A quantum Hall bilayer at total filling 1 of the n = 1 Landau level, with bare Coulomb repulsion

Spin-polarized electrons, half in each of two infinite planes, are confined to the n = 1 Landau level, at total filling ν = 1, with no tunnelling. Lengths are in magnetic lengths ℓ, and energies in e²/ℓ. The pair potential is v(r) = 1/r, with transform v̂(k) = 2π/k. The level's form factor is F = 1 − (1/2)x, with x = k². Between the layers it is v_o = v(√(r² + d²)), for separations d = 0.6, 1.5 and 4. We bound ε, the least interaction energy per particle less the uniform mean field, in this projected model.

Bounds are rounded outwards: lower ones and their terms down, and upper ones (the trial states' energies) up. Gaps and percentages come from the printed numbers.

A particle has on average aₘ ≥ 0 partners of relative angular momentum m in its own layer, and bₘ ≥ 0 in the other. The guiding centres Rⱼ have three nonnegative structure factors s = ⟨|Σⱼσⱼ exp(ik·Rⱼ)|²⟩/N, averaged over angles. In s₊, σ = 1 and the mean density's peak is removed; in s₋, σ = ±1 by layer; and in sₓ, σ flips the layer. With [f] = ∫s f exp(−x/2) dx, x = k² and Laguerre's Lₘ(x),

aₘ = 1 − 2(−1)ᵐ + ([Lₘ]₊ + [Lₘ]₋)/2, bₘ = 1 + ([Lₘ]₊ − [Lₘ]₋)/2, [Lₘ]ₓ = (−1)ᵐ(2 − bₘ).

The last relation holds because swapping a pair's labels is, by the statistics, swapping its positions. Likewise aₘ = 0 for even m. With U_± = F²(v̂ ± v̂_o)/(8π), ε = ε₀ + ([U₊]₊ + [U₋]₋)/2, where ε₀ = −½∫(U₊ + U₋) exp(−x/2) dx = −0.47000, rounded down. Since s ≥ 0, any W ≤ U has [W] ≤ [U], and any Y ≥ 0 has [Y] ≥ 0. A certificate is a W whose moment the constraints bound from below. Interval arithmetic proves each inequality for all x > 0.

d = 0.6.
W₊ = 0.0375L₀ + 0.0375L₂ + 0.003L₃ = 0.078 − 0.084x + 0.0465x²/2 − 0.003x³/6 ≤ U₊
W₋ = W₊ ≤ U₋
Y = 0.001L₀ ≥ 0

x | 0.5 | 1 | 2.4 | 4 | 7 | 10.6 | 15 | 48.2
U₊ | 0.3290 | 0.0968 | 0.0090 | 0.1626 | 0.7113 | 1.621 | 2.994 | 19.51
W₊ | 0.0418 | 0.0168 | 0.0034 | 0.0820 | 0.4578 | 1.204 | 2.362 | −5.946
U₋ | 0.0688 | 0.0282 | 0.0039 | 0.0874 | 0.4698 | 1.218 | 2.460 | 18.92
Y | 0.0010 | 0.0010 | 0.0010 | 0.0010 | 0.0010 | 0.0010 | 0.0010 | 0.0010

So [W₊]₊ + [W₋]₋ − [Y]ₓ = 0.286 − 0.156ν + 0.001b₀ + 0.006a₃, and ε ≥ −0.47000 + 0.06500 = −0.40500.

d = 1.5.
W₊ = 0.046L₀ + 0.046L₂ + 0.005L₃ = 0.097 − 0.107x + 0.061x²/2 − 0.005x³/6 ≤ U₊
W₋ = 0.047L₀ + 0.046L₂ + 0.005L₃ = 0.098 − 0.107x + 0.061x²/2 − 0.005x³/6 ≤ U₋
Y = 0.001L₀ ≥ 0

x | 0.5 | 1 | 2.2 | 4 | 7 | 10.2 | 15
U₊ | 0.2677 | 0.0764 | 0.0019 | 0.1312 | 0.6017 | 1.327 | 2.735
W₊ | 0.0510 | 0.0197 | 0.0003 | 0.1037 | 0.5567 | 1.294 | 2.542
U₋ | 0.1300 | 0.0486 | 0.0015 | 0.1188 | 0.5794 | 1.305 | 2.719
W₋ | 0.0520 | 0.0207 | 0.0013 | 0.1047 | 0.5577 | 1.295 | 2.543
Y | 0.0010 | 0.0010 | 0.0010 | 0.0010 | 0.0010 | 0.0010 | 0.0010

So [W₊]₊ + [W₋]₋ − [Y]ₓ = 0.348 − 0.194ν + 0.01a₃, and ε ≥ −0.47000 + 0.07700 = −0.39300.

d = 4.
W₊ = 0.04845L₀ + 0.0472L₂ + 0.00545L₃ = 0.1011 − 0.11075x + 0.06355x²/2 − 0.00545x³/6 ≤ U₊
W₋ = 0.04855L₀ + 0.0472L₂ + 0.00545L₃ = 0.1012 − 0.11075x + 0.06355x²/2 − 0.00545x³/6 ≤ U₋
Y = 0.0001L₀ ≥ 0

x | 0.5 | 1 | 2.2 | 3.4 | 7 | 10 | 10.1 | 15
U₊ | 0.2106 | 0.0636 | 0.0017 | 0.0665 | 0.5906 | 1.265 | 1.290 | 2.727
W₊ | 0.0536 | 0.0212 | 0.0016 | 0.0562 | 0.5713 | 1.263 | 1.288 | 2.524
U₋ | 0.1871 | 0.0614 | 0.0017 | 0.0664 | 0.5906 | 1.265 | 1.290 | 2.727
W₋ | 0.0537 | 0.0213 | 0.0017 | 0.0563 | 0.5714 | 1.263 | 1.288 | 2.524
Y | 0.0001 | 0.0001 | 0.0001 | 0.0001 | 0.0001 | 0.0001 | 0.0001 | 0.0001

So [W₊]₊ + [W₋]₋ − [Y]ₓ = 0.3608 − 0.2022ν + 0.0109a₃, and ε ≥ −0.47000 + 0.07930 = −0.39070.

Upper bounds come from Hartree–Fock states. In a coherent one every electron is in the layers' even superposition, and in a staggered one each layer has its own shifted copy of the pattern.

State | d = 0.6 | d = 1.5 | d = 4
coherent uniform occupation | −0.3820 | −0.3353 | −0.2891
staggered stripes | −0.3558 (period 6.9) | −0.3498 (period 5.3) | −0.3490 (period 5.1)
staggered triangular Wigner crystal | −0.3464 | −0.3447 | −0.3443
staggered square Wigner crystal | −0.3482 | −0.3467 | −0.3462
staggered square crystal of 2-particle bubbles | −0.3544 | −0.3533 | −0.3529

Optimized lower bounds follow, first from the pair constraints up to a given m, and last with one group of them left out.

Constraints | d = 0.6 | d = 1.5 | d = 4 | Time
s ≥ 0 alone | −0.4700 | −0.4700 | −0.4700 | –
m ≤ 1 | −0.4700 | −0.4700 | −0.4700 | 0.08 s
m ≤ 3 | −0.4028 | −0.3913 | −0.3905 | 0.1 s
m ≤ 5 | −0.4026 | −0.3912 | −0.3904 | 0.2 s
m ≤ 7 | −0.4006 | −0.3908 | −0.3904 | 0.2 s
m ≤ 11 | −0.4005 | −0.3905 | −0.3899 | 0.3 s
m ≤ 15 | −0.4005 | −0.3902 | −0.3896 | 0.5 s
m ≤ 19 | −0.4004 | −0.3901 | −0.3896 | 0.6 s
m ≤ 19 without the statistics' zeros | −0.4014 | −0.3909 | −0.3903 | –
m ≤ 18 without aₘ ≥ 0 | −0.4005 | −0.3909 | −0.3904 | –
m ≤ 19 without bₘ ≥ 0 | −0.4007 | −0.3903 | −0.3896 | –
m ≤ 19 without sₓ ≥ 0 | −0.4013 | −0.3901 | −0.3896 | –

With gaps relative to the best trial energy:
At d = 0.6, −0.4004 ≤ ε ≤ −0.3820 (4.8%).
At d = 1.5, −0.3901 ≤ ε ≤ −0.3533 (10%), so the coherent uniform state (Halperin's 111) isn't the ground state.
At d = 4, −0.3896 ≤ ε ≤ −0.3529 (10%), so the coherent uniform state (Halperin's 111) isn't the ground state.

The first amplitudes at the relaxations' optima are uncertified, and 0 means under 0.0005.

m | 0 | 1 | 2 | 3 | 4 | 5 | 6 | 7
pseudopotential Vₘ in a layer | 0.609 | 0.415 | 0.450 | 0.315 | 0.264 | 0.232 | 0.210 | 0.194
d = 0.6, Vₘ across | 0.487 | 0.387 | 0.354 | 0.296 | 0.256 | 0.228 | 0.207 | 0.192
d = 0.6, aₘ | 0 | 1.61 | 0 | 0.001 | 0 | 4.13 | 0 | 2.92
d = 0.6, bₘ | 0.21 | 2.14 | 0 | 3.47 | 0.52 | 0.03 | 0 | 0.67
d = 1.5, Vₘ across | 0.369 | 0.320 | 0.286 | 0.256 | 0.231 | 0.212 | 0.196 | 0.183
d = 1.5, aₘ | 0 | 1.49 | 0 | 0 | 0 | 5.06 | 0 | 1.71
d = 1.5, bₘ | 0.62 | 1.76 | 0 | 2.71 | 0.81 | 0 | 0 | 1.95
d = 4, Vₘ across | 0.210 | 0.197 | 0.186 | 0.176 | 0.167 | 0.160 | 0.153 | 0.147
d = 4, aₘ | 0 | 1.49 | 0 | 0 | 0 | 5.08 | 0 | 1.71
d = 4, bₘ | 0.83 | 1.50 | 0 | 2.27 | 1.21 | 0 | 0 | 2.19